Proving Temple's hypothesis for ¹A₁, ³A₁ and ³B₂ in He₄⁶⁺ (triangle with a long tail, R = 1.25 bohr)

Two electrons move in the continuum around fixed nuclei: He(1), He(2) and He(3) form an equilateral triangle of side R, and He(4) is a distance 2R beyond He(3), on the line from the triangle's centre, where R = 1.25. In atomic units Ĥ = h₁ + h₂ + 1/r₁₂, with h = −∇²/2 − 2/r_He(1) − 2/r_He(2) − 2/r_He(3) − 2/r_He(4). Energies omit the nuclear repulsion, 3·4/1.25 + 4/2.5 + 2·4/3.637 ≈ 13.400. The point group is C2v, with He(1) at (0, 0.63, −1.17), He(2) at (0, −0.63, −1.17), He(3) at (0, 0, −0.08) and He(4) at (0, 0, 2.42). In each of the sectors ¹A₁ (totally symmetric), ³A₁ and ³B₂ (transforming like y), the levels are E₀ ≤ E₁ ≤ …, with each multiplet counted once. How much repulsion must a bound on E₁ keep for Temple's inequality to bound E₀?

Bounds are rounded outwards (lower ones and ρ down, upper ones up). Gaps and widths come from the printed numbers, and the gaps are rounded up.

For a normalized ψ of K symmetrized correlated Gaussians, λ = ⟨Ĥ⟩ is an upper bound and r = (Ĥ − λ)ψ is the residual. If λ < ρ ≤ E₁, then (Ĥ − E₀)(Ĥ − ρ) ≥ 0, which gives Temple's E₀ ≥ λ − ‖r‖²/(ρ − λ). Even with half its kinetic energy, h is certified to stay above −9.4. So with T the electrons' kinetic energy and any s > 0, Ĥ + c ≥ (T + s)/2 for c = 18.8 + s/2. Dividing the product by Ĥ + c discounts the residual's short wavelengths, and gives the weighted bound E₀ ≥ λ − μ(ρ + c)/(ρ − λ) for a certified μ ≥ 2⟨r|(T + s)⁻¹|r⟩. Both norms are rounded up far enough to cover the rounding of λ.

The states of h below −1.88 are counted by the eigenvalues above 1 of its Birman–Schwinger kernel. Expanding that in 1540 Sturmians, with a bound on the rest, shows that eigenvalue number 18 is at most 0.98, so there are only 17: 8×a₁ + 4×b₂ + 4×b₁ + a₂. Gaussian orbitals |i⟩ approximate those, and 5×a₁ + a₂ + 2×b₂ + 2×b₁ more, marked °, allow for correlation. Bounds on their residuals prove h ≥ Σ eᵢ|i⟩⟨i| − 1.88(1 − P), where P projects on all 27. These are the main ones used below, with their radius about the centre of charge, their mean inverse distance from each kind of centre (which shows where they sit) and their e:

orbital | √⟨r²⟩ | ⟨1/r_He(1)⟩ | ⟨1/r_He(3)⟩ | ⟨1/r_He(4)⟩ | e
1a₁ | 1.11 | 1.30 | 1.45 | 0.32 | −6.601
2a₁ | 1.19 | 1.07 | 1.68 | 0.36 | −5.001
1b₂ | 1.47 | 1.51 | 0.81 | 0.28 | −4.855
3a₁ | 2.39 | 0.31 | 0.47 | 1.90 | −3.947
4a₁ | 2.0 | 0.60 | 0.74 | 0.51 | −3.058
2b₂ | 1.7 | 0.66 | 0.75 | 0.40 | −2.919
6a₁ | 2.2 | 0.60 | 0.59 | 0.45 | −2.495
7a₁ | 2.3 | 0.57 | 0.65 | 0.36 | −2.422
3b₂ | 2.7 | 0.57 | 0.50 | 0.26 | −2.283
8a₁ | 3.2 | 0.33 | 0.40 | 0.49 | −1.963
12a₁° | 2.4 | 0.57 | 1.07 | 1.22 | −1.173
6b₂° | 2.3 | 0.94 | 0.78 | 0.28 | −1.034

Without repulsion a configuration has its bare energy, the sum of its e. A state with an electron outside P is only known to lie above −6.601 − 1.88 = −8.481, a ceiling on every bound from these orbitals. Bazley's projection restores part of the repulsion: by Cauchy–Schwarz, 1/r₁₂ is at least the operator that is (Q r₁₂ Q)⁻¹ on a set Q of configurations and 0 elsewhere, so that replacement lowers every level. A bound is set either by an eigenvalue of the matrix inside Q or by something left outside. Q starts from the lowest two configurations. Each later step adds the lowest one outside if that holds the bound down, and otherwise the one that gains most at that step. The first few give a certificate: with their bare energies D on a diagonal and a rounded matrix M ≥ Q r₁₂ Q, completing squares in D + M⁻¹ − x leaves as many negative ones as there are eigenvalues below x. That is done with the exact M⁻¹ and shown rounded, without terms under 0.0005, and rounding M and x can leave it a little below the table's row for the same configurations. The conclusions use each table's last row, and not these short certificates. Each table also shows how far below λ the two bounds on E₀ fall with that ρ, rounded up.

¹A₁ has 13·14/2 (a₁⊗a₁) + 6·7/2 (b₂⊗b₂) + 6·7/2 (b₁⊗b₁) + 2·3/2 (a₂⊗a₂) = 136 configurations. With K = 256 (74 s), λ = −12.0970810, ‖r‖² = 0.123, s = 5, c = 21.3 and μ = 6.86×10⁻⁶.

added to Q | its bare energy | ρ set by | ρ | ρ − λ | Temple gap | weighted gap
nothing |  | 1a₁ 2a₁ | −11.602 | 0.4950810 | 0.249 | 0.0001344
(1a₁)² | −6.601 − 6.601 = −13.202 | 1a₁ 2a₁ | −11.602 | 0.4950810 | 0.249 | 0.0001344
1a₁ 2a₁ | −6.601 − 5.001 = −11.602 | Q's matrix | −10.638 | 1.4590810 | 0.0843 | 0.0000502
1a₁ 7a₁ | −6.601 − 2.422 = −9.023 | Q's matrix | −10.625 | 1.4720810 | 0.0836 | 0.0000498
(1b₂)² | −4.855 − 4.855 = −9.710 | Q's matrix | −10.616 | 1.4810810 | 0.0831 | 0.0000495
1a₁ 12a₁° | −6.601 − 1.173 = −7.774 | Q's matrix | −10.609 | 1.4880810 | 0.0827 | 0.0000493
1a₁ 6a₁ | −6.601 − 2.495 = −9.096 | Q's matrix | −10.600 | 1.4970810 | 0.0822 | 0.0000491
all 136 |  | Q's matrix | −10.519 | 1.5780810 | 0.0780 | 0.0000469

Dropping the repulsion already gives ρ > λ. For the first three, with x = −10.627:

rows of M | rows of M⁻¹, to four decimals | diagonal of D + M⁻¹ − x
1.090  −0.009  0.050 | 0.9184  0.0041  −0.0206 | −1.6566
−0.009  1.038  −0.195 | 0.0041  0.9798  0.0869 | 0.0048
0.050  −0.195  2.195 | −0.0206  0.0869  0.4638 | 2.0678

The quadratic form is about 2.068(v₃ − 0.010v₁ + 0.042v₂)² − 1.657(v₁ − 0.003v₂)² + 0.0011v₂². Outside Q nothing is below 1a₁ 3a₁ at −10.548, so E₁ ≥ −10.627, against the table's −10.625.

³A₁ has 13·12/2 (a₁⊗a₁) + 6·5/2 (b₂⊗b₂) + 6·5/2 (b₁⊗b₁) + 2·1/2 (a₂⊗a₂) = 109 configurations. With K = 256 (79 s), λ = −10.852660, ‖r‖² = 0.171, s = 5, c = 21.3 and μ = 1.27×10⁻⁵.

added to Q | its bare energy | ρ set by | ρ | ρ − λ | Temple gap | weighted gap
nothing |  | 1a₁ 3a₁ | −10.548 | 0.304660 | 0.562 | 0.000449
1a₁ 2a₁ | −6.601 − 5.001 = −11.602 | 1a₁ 3a₁ | −10.548 | 0.304660 | 0.562 | 0.000449
1a₁ 3a₁ | −6.601 − 3.947 = −10.548 | Q's matrix | −10.222 | 0.630660 | 0.272 | 0.000224
2a₁ 3a₁ | −5.001 − 3.947 = −8.948 | Q's matrix | −10.215 | 0.637660 | 0.269 | 0.000221
1a₁ 4a₁ | −6.601 − 3.058 = −9.659 | Q's matrix | −10.212 | 0.640660 | 0.267 | 0.000220
1a₁ 6a₁ | −6.601 − 2.495 = −9.096 | Q's matrix | −10.210 | 0.642660 | 0.267 | 0.000220
1a₁ 8a₁ | −6.601 − 1.963 = −8.564 | Q's matrix | −10.208 | 0.644660 | 0.266 | 0.000219
all 109 |  | Q's matrix | −10.204 | 0.648660 | 0.264 | 0.000218

Dropping the repulsion already gives ρ > λ. For the first three, with x = −10.216:

rows of M | rows of M⁻¹, to four decimals | diagonal of D + M⁻¹ − x
1.485  −0.139  0.104 | 0.6773  0.0274  −0.0193 | −0.7087
−0.139  3.088  −0.500 | 0.0274  0.3341  0.0557 | 0.0021
0.104  −0.500  2.946 | −0.0193  0.0557  0.3496 | 1.6176

The quadratic form is about 1.618(v₃ − 0.012v₁ + 0.034v₂)² − 0.709(v₁ − 0.040v₂)² + 0.0013v₂². Outside Q nothing is below 1a₁ 4a₁ at −9.659, so E₁ ≥ −10.216, against the table's −10.215.

³B₂ has 13·6 (a₁⊗b₂) + 6·2 (b₁⊗a₂) = 90 configurations. With K = 256 (84 s), λ = −10.6974681, ‖r‖² = 0.147, s = 5, c = 21.3 and μ = 5.77×10⁻⁶.

added to Q | its bare energy | ρ set by | ρ | ρ − λ | Temple gap | weighted gap
nothing |  | 2a₁ 1b₂ | −9.856 | 0.8414681 | 0.175 | 0.0000785
1a₁ 1b₂ | −6.601 − 4.855 = −11.456 | 2a₁ 1b₂ | −9.856 | 0.8414681 | 0.175 | 0.0000785
2a₁ 1b₂ | −5.001 − 4.855 = −9.856 | 1a₁ 2b₂ | −9.520 | 1.1774681 | 0.125 | 0.0000578
1a₁ 2b₂ | −6.601 − 2.919 = −9.520 | Q's matrix | −9.206 | 1.4914681 | 0.0986 | 0.0000468
2a₁ 3b₂ | −5.001 − 2.283 = −7.284 | Q's matrix | −9.198 | 1.4994681 | 0.0981 | 0.0000466
2a₁ 6b₂° | −5.001 − 1.034 = −6.035 | Q's matrix | −9.189 | 1.5084681 | 0.0975 | 0.0000464
1b₂ 7a₁ | −4.855 − 2.422 = −7.277 | Q's matrix | −9.184 | 1.5134681 | 0.0972 | 0.0000462
all 90 |  | Q's matrix | −9.151 | 1.5464681 | 0.0951 | 0.0000454

Dropping the repulsion already gives ρ > λ. For the first three, with x = −9.207:

rows of M | rows of M⁻¹, to four decimals | diagonal of D + M⁻¹ − x
1.468  −0.011  −0.082 | 0.6829  0.0050  0.0292 | −1.5661
−0.011  1.538  −0.006 | 0.0050  0.6502  0.0023 | 0.0012
−0.082  −0.006  1.916 | 0.0292  0.0023  0.5232 | 0.2102

The quadratic form is about −1.566(v₁ − 0.003v₂ − 0.019v₃)² + 0.211(v₃ + 0.011v₂)² + 0.0012v₂². Outside Q nothing is below 1a₁ 3b₂ at −8.884, so E₁ ≥ −9.207, against the table's −9.206.

Below, E₀ is enclosed by λ and the smallest gap. Separate Ritz calculations bound E₁ from above. The width of E₀'s enclosure is given relative to the ionization energy (the ion's ground energy, from a separate trial function, less this level's upper bound: −6.599 + 12.097 = 5.498 for ¹A₁, −6.599 + 10.852 = 4.253 for ³A₁, −6.599 + 10.697 = 4.098 for ³B₂).

sector | leading configurations of E₀ → E₁ (uncertified) | E₀ | width | E₁ | E₁ − E₀
¹A₁ | (1a₁)² (98%) → 1a₁ 2a₁ (85%) | [−12.0971279, −12.0970810] | 0.00085% | [−10.519, −10.450] | [1.578, 1.648]
³A₁ | 1a₁ 2a₁ (99%) → 1a₁ 3a₁ (99%) | [−10.852878, −10.852660] | 0.0051% | [−10.204, −10.198] | [0.648, 0.655]
³B₂ | 1a₁ 1b₂ (over 99%) → 2a₁ 1b₂ (99%) | [−10.6975135, −10.6974681] | 0.0011% | [−9.151, −9.132] | [1.546, 1.566]

The second Ritz value of ψ's Gaussians, −10.447 in ¹A₁ and −9.129 in ³B₂, is above E₁ and would be a false ρ. The lowest triplet is ³A₁, as the same methods give ³B₂ ≥ −10.6975135, ³B₁ ≥ −9.544 and ³A₂ ≥ −8.517.